Band minimum with Raman-type spin–orbit coupling, in a rectangular lattice with plane group p2mm

A spin-½ particle in the infinite plane has H = p² + 0.8 p₁σy + 0.3 σz + V, where p₁ and p₂ are the components of −i∇ along ∇x and across it (on the side of ∇y), and

V = −0.6 C₁ − 0.4 C₂
C₁ = cos x
C₂ = cos 2x cos y

The coordinates are the phases bᵢ·r of the cell's reciprocal basis, so ∇² = ∂x² + 2∂y², with energies in units of ħ²b₁²/2m. Reciprocal vectors G = (h, j) have integer entries, and |G|² = h² + 2j². Bound its least energy E₁ over all Bloch vectors.

Bounds are rounded outwards (lower ones down, upper ones up), and squared distances are rounded up. Percentages come from the printed numbers.

Term by term, V ≥ v = −(0.6×1 + 0.4×1) = −1. First bound E₀, the least energy of p² + V, whose eigenfunction is positive and so fully symmetric.

function | t = p² | mean square
f₁ = 1 | 0 | 1
f₂ = cos x | 1 | 1/2
f₃ = cos x cos y | 3 | 1/4
f₄ = cos 2x | 4 | 1/2
f₅ = cos 2x cos y | 6 | 1/4
f₆ = cos 3x cos y | 11 | 1/4

C₁f₁ = f₂
C₂f₁ = f₅
Vf₁ = −0.6 f₂ − 0.4 f₅
C₁f₂ = (1/2) f₁ + (1/2) f₄
C₂f₂ = (1/2) f₃ + (1/2) f₆
Vf₂ = −0.3 f₁ − 0.2 f₃ − 0.3 f₄ − 0.2 f₆

Orthogonal to f₁ and f₂, p² + V ≥ t + v ≥ 2 − 1 = 1. So E = −0.168 is a lower bound if the Schur complement of p² + V − E on f₁ and f₂ is nonnegative. Each other function lowers that by at most the product of its couplings over t + v − E, which leaves [[a, b], [b, c]], with
a = 0.168 − 0.04/5.168 ≥ 0.1602
c = 0.584 − 0.01/2.168 − 0.045/3.168 − 0.01/10.168 ≥ 0.5641
b = −0.3
As a > 0 and ac ≥ b², E₀ ≥ −0.168. From above, f₁ + u f₂ has energy (−0.6 u + 0.5 u²)/(1 + 0.5 u²), and u = 0.52 gives E₀ ≤ −0.155. More functions give −0.1656 ≤ E₀ ≤ −0.1655.

Without V the least energy is min [p² − √(0.64 p² + 0.09)] = −0.300625, so E₁ ≥ −1.301. Multiplying the minimizing spinor plane wave by that eigenfunction gives E₁ ≤ E₀ − 0.300625 ≤ −0.466. Completing squares, H = (p₁ + 0.4σy)² + p₂² − 0.16 + 0.3σz + V. A gauge field, even a matrix one, can't bring the kinetic energy below that of the spinor's modulus, so this diamagnetic inequality gives E₁ ≥ E₀ − 0.16 − 0.3 ≥ −0.626. Or give a share s of p² to the spin terms and the rest to V, and add the two parts' least energies. These rows include the best of s = 0.1, 0.2, …, 0.9:

s | spin part ≥ | lattice part ≥ | E₁ ≥
0.4 | −0.457 | −0.241 | −0.698
0.6 | −0.352 | −0.305 | −0.657
0.8 | −0.313 | −0.420 | −0.733

V's symmetries, with the spin turned to match and time reversed for each reflection, leave 1/4 of the zone, a quadrilateral with corners Γ = (0, 0), X = (1/2, 0), Y = (0, 1/2) and S = (1/2, 1/2). Keep 86 spinor waves, and use H ≥ p² − 0.8 |p| − 1.3 on the rest, with |p| ≥ |G| − max |k|, in a Schur complement at energy 0.8, to get a lower matrix. Cut the domain into cells, and let μ be the lower matrix's least eigenvalue at k, which is at most the lowest band there. For any point c, μ − |k − c|² is concave in k, so its least value at the corners bounds the whole cell. With rounded entries, eight triangles give E₁ ≥ −0.545:

corners | μ there | c | squared distance to c | least difference
Γ, Y, (1/4, 1/4) | −0.525, −0.053, −0.406 | (0.05, 0.05) | 0.008, 0.408, 0.120 | −0.533
Γ, (1/4, 0), (1/8, 1/8) | −0.525, −0.530, −0.496 | (0.14, 0) | 0.020, 0.013, 0.032 | −0.545
(1/8, 1/8), (1/4, 0), (1/4, 1/4) | −0.496, −0.530, −0.406 | (0.23, 0.02) | 0.034, 0.002, 0.107 | −0.532
(1/4, 0), (3/8, 0), (3/8, 1/8) | −0.530, −0.533, −0.502 | (0.32, 0) | 0.005, 0.004, 0.035 | −0.537
(1/4, 0), (3/8, 1/8), (1/4, 1/4) | −0.530, −0.502, −0.406 | (0.28, 0.03) | 0.003, 0.028, 0.098 | −0.533
(1/4, 1/4), Y, S | −0.406, −0.053, −0.061 | (1/4, 1/4) | 0, 0.188, 0.188 | −0.406
(1/4, 1/4), X, S | −0.406, −0.534, −0.061 | (0.46, 0.04) | 0.133, 0.005, 0.425 | −0.539
(3/8, 0), X, (3/8, 1/8) | −0.533, −0.534, −0.502 | (0.44, 0) | 0.005, 0.004, 0.036 | −0.538

Ritz's value at X gives E₁ ≤ −0.533213. The slack is the distance to the best upper bound, as a share of E₀ − E₁ ≈ 0.368. Now bisect the worst cell repeatedly, each half keeping its parent's bound if that is better. Here the corner values and distances aren't rounded.

method | E₁ ≥ | slack | time
diamagnetic | −0.626 | 25% | –
sharing, s = 0.6 | −0.657 | 34% | –
two triangles | −0.592 | 16% | 14 ms
eight triangles | −0.5429 | 2.6% | 81 ms
30 triangles | −0.533269 | 0.015% | 0.3 s

So −0.533269 ≤ E₁ ≤ −0.533213. At Γ the band is at least −0.5248, so the minimum isn't there. The spin terms gain between 1.22 and 1.23 times what they do without V. At other couplings:

spin–orbit terms times | E₀ − E₁ | without V | a near-best k
0.5 | [0.312, 0.313] | 0.300 | (0, 0)
1 | [0.367, 0.368] | 0.301 | (0.50, 0)
1.5 | [0.518, 0.519] | 0.423 | (0.50, 0)